Ising model on the simple cubic lattice, with J₁, J₂, J₃, W and h

The infinite simple cubic lattice consists of the integer points (x, y, z), with metric R² = x² + y² + z². Each site has a spin σ = ±1, and H = Σ J σᵢσⱼ + Σ W σᵢσⱼσₖ − Σ h σᵢ, counting each pair once, with couplings labelled by symmetry class. W acts on every image of the right triangle (0,0,0), (1,0,0), (0,1,0) (12 per site).

class | R² | example | pairs per site
1 | 1 | (0,0,0) to (1,0,0) | 3
2 | 2 | (0,0,0) to (1,1,0) | 6
3 | 3 | (0,0,0) to (1,1,1) | 4

Bound the ground-state energy per site, E₀, for (J₁, J₂, J₃, W, h) = (3, 1, 1, 1, 3), (3, 3, 1, −1, 19), (3, −1, 1, 1, 39), (10, 7, 2, 2, 37) and (−5, 3, 1, 1, 47).

With spatial averages M = ⟨σ⟩, C = ⟨σᵢσⱼ⟩ and T = ⟨σᵢσⱼσₖ⟩, the energy per site is E = 3J₁C₁ + 6J₂C₂ + 4J₃C₃ + 12WT − hM. An inequality that holds in every state of a small cluster can be averaged over all the cluster's symmetry images. That makes it a linear constraint on these moments in any configuration, periodic or not. Below, a, b, c, … are the values on a cluster's sites, in order, and brackets give the classes of their pairs. Each step adds a constraint that the last optimum violates, and minimizes E again. The steps were picked from a wider search, with the final certificate known.

For (3, 1, 1, 1, 3), E = −3M + 9C₁ + 6C₂ + 4C₃ + 12T. Term by term, E ≥ −34 at the moments (M, C₁, C₂, C₃, T) = (1, −1, −1, −1, −1).
On the pair a (0,0,0), b (1,1,1) [in class 3], L₁ = ⟨(1−a)(1−b)⟩ = 1 − 2M + C₃ ≥ 0. It was −2 at the last optimum; now linear programming gives E ≥ −31 at (0, −1, −1, −1, −1).
On the right triangle a (0,0,0), b (1,0,0), c (0,1,0) [ab, ac in class 1; bc in 2], ⟨(a+b+c)²⟩ = 3 + 4C₁ + 2C₂ ≥ 1, as the sum is odd, so L₂ = 1 + 2C₁ + C₂ ≥ 0. It was −2; now E ≥ −22 at (0, 0, −1, −1, −1).
On (0,0,0), (1,1,0), (0,0,1) [ac in 1; ab in 2; bc in 3], (a+b+c)² ≥ 1 gives L₃ = 1 + C₁ + C₂ + C₃ ≥ 0. It was −1; now E ≥ −39/2 at (1/2, 0, −1, 0, −1).
On (1,0,0), (0,1,0), (0,0,1) [all pairs in class 2], (a+b+c)² ≥ 1 gives L₄ = 1 + 3C₂ ≥ 0. It was −2; now E ≥ −58/3 at (1/3, −1/3, −1/3, −1/3, −1).
On the square a (0,0,0), b (1,0,0), c (0,1,0), d (1,1,0), add these lines, whose means follow the arrows:
  a + b + c + d → 4M
  2(ab + ac + bd + cd) → 8C₁
  2(ad + bc) → 4C₂
  3(abc + abd + acd + bcd) → 12T
Over 2⁴ states the least sum is −4, so L₅ = 1 + M + 2C₁ + C₂ + 3T ≥ 0. It was −8/3; now E ≥ −26/3 at (1/3, −1/3, −1/3, −1/3, −1/9).
On (0,0,0), (1,0,0), (0,1,0) [ab, ac in 1; bc in 2; abc in T], L₆ = ⟨(1−a)(1−b)(1−c)⟩ = 1 − 3M + 2C₁ + C₂ − T ≥ 0. It was −8/9; now E ≥ −77/9 at (2/9, −1/9, −1/3, −5/9, −2/9).
On the tetrahedron a (0,0,0), b (1,0,0), c (1,1,0), d (0,0,1), add:
  −(c + d) → −2M
  ad + bc → 2C₁
  ac + bd → 2C₂
  2cd → 2C₃
  abc + abd → 2T
Over 2⁴ states the least sum is −2, so L₇ = 1 − M + C₁ + C₂ + C₃ + T ≥ 0. It was −4/9; now E ≥ −23/3 at (2/3, 1/3, −1/3, 1/3, −2/3).
On a (0,0,0), b (1,0,0), c (0,1,0), d (1,1,0), e (0,0,1), f (1,1,1), add:
  −2(b + c + e + f) − 4(a + d) → −16M
  −(ab + ac + bd + cd) − 2(ae + df) → −8C₁
  4ef − (be + bf + ce + cf) − 4ad → −4C₂
  8(af + de) → 16C₃
  8(abd + acd) + 5(abe + ace + bdf + cdf) + 2(abc + bcd) → 40T
Over 2⁶ states the least sum is −20, so L₈ = 5 − 4M − 2C₁ − C₂ + 4C₃ + 10T ≥ 0. It was −10/3; now E ≥ −29/4 at (1/4, −1/2, 1/2, −1/2, −1/4).
The certificate is E + 29/4 = (1/2)L₁ + (87/32)L₅ + (13/32)L₆ + 3L₇ + (1/8)L₈, in which no term is negative. From above, a search of periodic cells suggests σ = −1 only at (0,0,0), (1,1,0), (1,0,1), with periods (2,0,0), (0,2,0), (0,0,2) (8-site cell). Per cell 18 of 24, 12 of 48 and 24 of 32 pairs are antiparallel, which matches the optimum, so E₀ = −29/4.
Relative to the ordering energy (a uniformly random configuration’s energy minus this one’s), 29/4, the gap went 369%, 328%, 203%, 169%, 167%, 20%, 18%, 5.7%, 0, and dropping one constraint reopens it to 1.1% (L₁), 93% (L₅), 10% (L₆), 18% (L₇) or 5.7% (L₈). The simpler choice of σ = −1 only where x + y + z ≡ 0 mod 2 (2-site cell, rock-salt order) has moments (0, −1, 1, −1, 0), so the certificate's nonzero term is L₈ = 2, and it lies (1/8)·2 = 1/4 above the lower bound.

For (3, 3, 1, −1, 19), E = −19M + 9C₁ + 18C₂ + 4C₃ − 12T. With L₁ to L₈, E ≥ −428/21 at (1/21, 5/21, −1/3, −19/21, 1).
On the regular tetrahedron a (0,0,0), b (1,1,0), c (1,0,1), d (0,1,1) [all pairs in class 2], ⟨(a+b+c+d−1)²⟩ = 5 − 8M + 12C₂ ≥ 1, so L₉ = 1 − 2M + 3C₂ ≥ 0. It was −2/21; now E ≥ −20 at (1/23, 5/23, −7/23, −21/23, 1).
On the rectangle a (0,0,0), b (1,1,0), c (0,0,1), d (1,1,1) [ac, bd in 1; ab, cd in 2; ad, bc in 3], ⟨(a+b+c+d−1)²⟩ = 5 − 8M + 4C₁ + 4C₂ + 4C₃ ≥ 1, so L₁₀ = 1 − 2M + C₁ + C₂ + C₃ ≥ 0. It was −2/23; now E ≥ −119/6 at (0, 1/6, −1/3, −5/6, 1).
On the tetrahedron a (0,0,0), b (1,0,0), c (0,1,0), d (0,0,1) [bc, bd, cd in class 2; abc, abd, acd in T], ⟨(1−a)(1−b)(1−c)(1−d) + (1−a)(1+b)(1+c)(1+d)⟩ = 2 − 2M + 6C₂ − 6T, so L₁₁ = 1 − M + 3C₂ − 3T ≥ 0. It was −3; now E ≥ −31/3 at (0, −1/3, −1/3, −1/3, 0).
On a (0,0,0), b (1,0,0), c (0,1,0), d (1,1,0), e (0,0,1), f (1,0,1), add:
  −3(c + d + e + f) − 4(a + b) → −20M
  4ab + 2(ac + ae + bd + bf + cd + ef) → 16C₁
  2(ad + af + bc + be + ce + df) → 12C₂
  2(cf + de) → 4C₃
  −(acd + aef + bcd + bef) − 2(ace + bdf) − 3(abc + abd + abe + abf) → −20T
Over 2⁶ states the least sum is −8, so L₁₂ = 2 − 5M + 4C₁ + 3C₂ + C₃ − 5T ≥ 0. It was −2/3; now E ≥ −37/4 at (1/4, 1/6, −1/6, −1/2, 1/12).
The certificate is E + 37/4 = (1/16)L₁ + (19/8)L₉ + (9/4)L₁₀ + (19/16)L₁₁ + (27/16)L₁₂. Take σ = −1 only at (0,0,0), (1,0,0), (0,0,1), with periods (2,0,0), (0,2,0), (0,0,2) (8-site cell). Per cell 10 of 24, 28 of 48 and 24 of 32 pairs are antiparallel, which matches the optimum, so E₀ = −37/4.
Relative to the ordering energy, 37/4, the gap went 120%, 116%, 114%, 12%, 0, and dropping one constraint reopens it to 0.90% (L₁), 14% (L₉), 4.1% (L₁₀), 15% (L₁₁) or 12% (L₁₂). For general couplings the multipliers are (9h − 30J₁ − 36J₂ − 8J₃ − 36W)/16 on L₁, (4J₂ + 20W + 3h − 2J₁ − 24J₃)/8 on L₉, (6J₁ + 12J₂ + 24J₃ + 12W − 3h)/4 on L₁₀, (20J₂ + 40J₃ − 10J₁ − 44W − 5h)/16 on L₁₁ and (6J₁ − 12J₂ − 24J₃ − 12W + 3h)/16 on L₁₂. Varying J₃ alone, the proof holds for 5/8 ≤ J₃ ≤ 9/8. Below 5/8 the structure is beaten by σ = −1 only at (0,0,0), with periods (1,0,0), (0,2,0), (0,0,2) (4-site cell), with moments (1/2, 1/3, 0, 0, 1/6).

For (3, −1, 1, 1, 39), E = −39M + 9C₁ − 6C₂ + 4C₃ + 12T. With L₁ to L₁₂, E ≥ −42 at (1, 1/3, 1, 1, −1/3).
On (0,0,0), (1,0,0) [in class 1], L₁₃ = ⟨(1−a)(1−b)⟩ = 1 − 2M + C₁ ≥ 0. It was −2/3; now E ≥ −172/5 at (1, 1, 1, 1, −1/5).
On (0,0,0), (1,0,0), (0,1,0) [bc in class 2; abc in T], ⟨(1−a)(1−b)(1+c) + (1−a)(1+b)(1−c)⟩ = 2 − 2M − 2C₂ + 2T, so L₁₄ = 1 − M − C₂ + T ≥ 0. It was −6/5; now E ≥ −201/8 at (5/8, 1/4, 1/12, 1/4, −7/24).
On the sites of L₆, L₁₅ = ⟨(1+a)(1−b)(1−c)⟩ = 1 − M − 2C₁ + C₂ + T ≥ 0. It was −1/3; now E ≥ −173/7 at (4/7, 1/7, 1/7, 1/7, −2/7).
On a (0,0,0), b (1,0,0), c (0,1,0), d (1,1,0), e (0,0,1) [ab, ac, ae, bd, cd in 1; ad, bc, be, ce in 2; de in 3], ⟨(a+b+c+d+e−2)²⟩ = 9 − 20M + 10C₁ + 8C₂ + 2C₃ ≥ 1, so L₁₆ = 4 − 10M + 5C₁ + 4C₂ + C₃ ≥ 0. It was −2/7; now E ≥ −122/5 at (3/5, 1/5, 1/5, 1/5, −1/5).
On the octahedron a (0,0,0), b (0,1,0), c (1,1,0), d (0,0,1), e (1,0,1), f (1,1,1) [ab, ad, bc, cf, de, ef in 1; ac, ae, bd, bf, ce, df in 2; af, be, cd in 3], ⟨(a+b+c+d+e+f−3)²⟩ = 15 − 36M + 12C₁ + 12C₂ + 6C₃ ≥ 1, so L₁₇ = 7 − 18M + 6C₁ + 6C₂ + 3C₃ ≥ 0. It was −4/5; now E ≥ −71/3 at (2/3, 1/3, 1/3, 1/3, 0).
On a (0,0,0), b (1,0,0), c (0,1,0), d (1,1,0), e (0,0,1), f (1,0,1), g (0,1,1) [ab, ac, ae, bd, bf, cd, cg, ef, eg in 1; ad, af, ag, bc, be, ce, df, dg, fg in 2; bg, cf, de in 3], ⟨(a+b+c+d+e+f+g−4)²⟩ = 23 − 56M + 18C₁ + 18C₂ + 6C₃ ≥ 1, so L₁₈ = 11 − 28M + 9C₁ + 9C₂ + 3C₃ ≥ 0. It was −2/3; now E ≥ −47/2 at (1/2, 0, 1/3, 0, −1/6).
The certificate is E + 47/2 = (11/8)L₁ + 3L₁₃ + 12L₁₄ + (5/8)L₁₇ + (1/4)L₁₈. Take σ = −1 only where 2x + 2y + z ≡ 0 mod 4 (4-site cell). Per cell 6 of 12, 8 of 24 and 8 of 16 pairs are antiparallel, which matches the optimum, so E₀ = −47/2.
Relative to the ordering energy, 47/2, the gap went 79%, 46%, 6.9%, 5.2%, 3.8%, 0.71%, 0, and dropping one constraint reopens it to 4.2% (L₁), 33% (L₁₄), 0.51% (L₁₇) or 0.71% (L₁₈). Dropping just L₁₃ costs nothing. As C₂ = 1/3 − (1/2)L₁ − L₁₃ + (1/6)L₁₇, any configuration within ε of E₀ has 1/3 − (4/11)ε ≤ C₂ ≤ 1/3 + (4/15)ε.

For (10, 7, 2, 2, 37), E = −37M + 30C₁ + 42C₂ + 8C₃ + 24T. With L₁ to L₁₈, E ≥ −141/5 at (1/5, −1/5, −1/5, −1/5, −1/5).
On the sites of L₁₈, ⟨(a+b+c+d+e+f+g−2)²⟩ = 11 − 28M + 18C₁ + 18C₂ + 6C₃ ≥ 1, so L₁₉ = 5 − 14M + 9C₁ + 9C₂ + 3C₃ ≥ 0. It was −2; now E ≥ −1675/66 at (9/22, 1/33, −2/33, 1/3, −31/66).
On the sites of L₁₁, ⟨(1+a)(1−b)(1−c)(1−d) + (1+a)(1+b)(1+c)(1+d)⟩ = 2 + 2M + 6C₂ + 6T, so L₂₀ = 1 + M + 3C₂ + 3T ≥ 0. It was −2/11; now E ≥ −517/21 at (3/7, −1/63, −1/63, 3/7, −29/63).
On the cube a (0,0,0), b (1,0,0), c (0,1,0), d (1,1,0), e (0,0,1), f (1,0,1), g (0,1,1), k (1,1,1) [ab, ac, ae, bd, bf, cd, cg, dk, ef, eg, fk, gk in 1; ad, af, ag, bc, be, bk, ce, ck, df, dg, ek, fg in 2; ak, bg, cf, de in 3], ⟨(a+b+c+d+e+f+g+k−3)²⟩ = 17 − 48M + 24C₁ + 24C₂ + 8C₃ ≥ 1, so L₂₁ = 2 − 6M + 3C₁ + 3C₂ + C₃ ≥ 0. It was −5/21; now E ≥ −93/4 at (1/4, −1/6, −1/6, 1/2, −1/4).
The certificate is E + 93/4 = 3L₅ + (3/4)L₁₉ + 5L₂₀ + (23/4)L₂₁. Take σ = −1 only at (0,0,0), (1,1,0), (0,0,1), with periods (2,0,0), (0,2,0), (0,0,2) (8-site cell). Per cell 14 of 24, 28 of 48 and 8 of 32 pairs are antiparallel, which matches the optimum, so E₀ = −93/4.
Relative to the ordering energy, 93/4, the gap went 21%, 9.2%, 5.9%, 0, and dropping one constraint reopens it to 19% (L₅), 3.3% (L₁₉), 8.3% (L₂₀) or 5.9% (L₂₁). For general couplings the multipliers are (3J₁ − 12J₃)/2 on L₅, J₁ + 2J₂ − 8J₃ − 4W on L₉, (2J₁ + 4J₂ + 8J₃ − 12W − h)/4 on L₁₉, (12J₃ + 8W − 3J₁)/2 on L₂₀ and (36W + 3h − 6J₁ − 12J₂ − 8J₃)/4 on L₂₁. Varying h alone, the proof holds for 88/3 ≤ h ≤ 40. Above 40 the structure is beaten by σ = −1 only at (0,0,0), with periods (1,1,1), (1,−1,1), (−1,1,1) (4-site cell), with moments (1/2, 0, 0, 1, −1/2).

For (−5, 3, 1, 1, 47), E = −47M − 15C₁ + 18C₂ + 4C₃ + 12T. With L₁ to L₂₁, E ≥ −202/7 at (5/7, 3/7, 3/7, 3/7, 1/7).
On the sites of L₂₁, ⟨(a+b+c+d+e+f+g+k−5)²⟩ = 33 − 80M + 24C₁ + 24C₂ + 8C₃ ≥ 1, so L₂₂ = 4 − 10M + 3C₁ + 3C₂ + C₃ ≥ 0. It was −1/7; now E ≥ −115/4 at (3/4, 1/2, 1/2, 1/2, 1/4).
The certificate is E + 115/4 = (13/4)L₁ + (15/8)L₆ + (27/4)L₁₃ + (111/8)L₁₅ + (3/4)L₂₂. Take σ = −1 only at (0,0,0), with periods (2,0,0), (0,2,0), (0,0,2) (8-site cell). Per cell 6 of 24, 12 of 48 and 8 of 32 pairs are antiparallel, which matches the optimum, so E₀ = −115/4.
Relative to the ordering energy, 115/4, the gap went 0.37%, 0, and dropping one constraint reopens it to 7.1% (L₁), 1.2% (L₆), 63% (L₁₅) or 0.37% (L₂₂). Dropping just L₁₃ costs nothing. As C₁ = 1/2 − (1/2)L₁ − (3/4)L₆ − (1/2)L₁₃ − (3/4)L₁₅ + (1/2)L₂₂, any configuration within ε of E₀ has 1/2 − (2/5)ε ≤ C₁ ≤ 1/2 + (2/3)ε.

The searches whose results were kept took 1 s.